Comparing four minima of two electrons on charges 1, 1/2, 1/2 and 1/2

Two electrons move in the continuum around fixed charges 1, 1/2, 1/2 and 1/2. In atomic units Ĥ has their kinetic energy and all Coulomb energies, including C/R among the centres. E(R) is the lowest level of the symmetry named:
(a) X(1), X(2), X(3) and X(4) lie on a line in that order, with spacing R, with charges (1, 1/2, 1/2, 1/2): ¹Σ⁺ (totally symmetric) of C∞v
(b) X(1), X(2), X(3) and X(4) lie on a line in that order, with spacing R, with charges (1/2, 1, 1/2, 1/2): ¹Σ⁺ (totally symmetric) of C∞v
(c) X(2), X(3) and X(4) form an equilateral triangle, at a distance R from X(1) at its centre, with charges (1, 1/2, 1/2, 1/2): ¹A₁′ of D3h
(d) X(1), X(2), X(3) and X(4) form a regular tetrahedron of edge R, with charges (1, 1/2, 1/2, 1/2): ¹A₁ of C3v
How do their minima over R compare?

Bounds are rounded outwards (lower ones down, upper ones up). Differences between minima and their percentages come from the printed bounds.

At sizes chosen from an uncertified scan of each curve, correlated Gaussians give upper bounds. Lower bounds come from Bazley's projection of the repulsion, or from Temple's inequality weighted by the inverse kinetic energy, with Bazley's bound on the next level of the same symmetry. Near each minimum:

curve | C | enclosures of E at sizes R
(a) | 2·(1/4)/1 + (1/2)/1 + (1/4)/2 + (1/2)/2 + (1/2)/3 ≈ 1.542 | [−0.8014404, −0.8014112] at 1.615, [−0.8014918, −0.8014647] at 1.64, [−0.8014453, −0.8014162] at 1.665
(b) | (1/4)/1 + 2·(1/2)/1 + (1/4)/2 + (1/2)/2 + (1/4)/3 ≈ 1.708 | [−0.8611856, −0.8611643] at 1.673, [−0.8612214, −0.8612005] at 1.69, [−0.8611907, −0.8611660] at 1.71
(c) | 3·(1/2)/1 + 3·(1/4)/1.732 ≈ 1.933 | [−0.92186616, −0.92186159] at 1.73, [−0.92187597, −0.92187067] at 1.74, [−0.92186754, −0.92186102] at 1.748
(d) | 3·(1/4)/1 + 3·(1/2)/1 = 2.25 | [−0.9207162, −0.9207014] at 1.856, [−0.9207381, −0.9207245] at 1.87, [−0.9207123, −0.9206996] at 1.885

Scaling lengths by R turns R²Ĥ into a kinetic energy plus R times a fixed potential, so R²E is concave and lies above its chords. The chords through those sizes bound the minimum, and chords through further ones, which are not listed, show that E is higher in the rest of the range given. Where that range is open at one end or both, bounds without the electrons' repulsion cover what remains. A minimum over less than all R may be only local.

curve | sizes solved | range | R at the minimum | minimum | above (c)
(a) | 13 | R ≤ 9.5 | 1.615 to 1.665 | [−0.801518, −0.8014647] | [0.12035267, 0.1204149] (±0.026%)
(b) | 12 | R ≤ 7 | 1.673 to 1.71 | [−0.861238, −0.8612005] | [0.06063267, 0.0606791] (±0.038%)
(c) | 13 | R ≤ 13 | 1.73 to 1.748 | [−0.9218796, −0.92187067] | —
(d) | 12 | R ≤ 11 | 1.856 to 1.885 | [−0.920743, −0.9207245] | [0.00112767, 0.0011551] (±1.2%)

The minima are ordered (c) < (d) < (b) < (a). At R = 1.74, (c) is at least 0.00112767 below each of the others anywhere in its range. Nothing is proved about other shapes.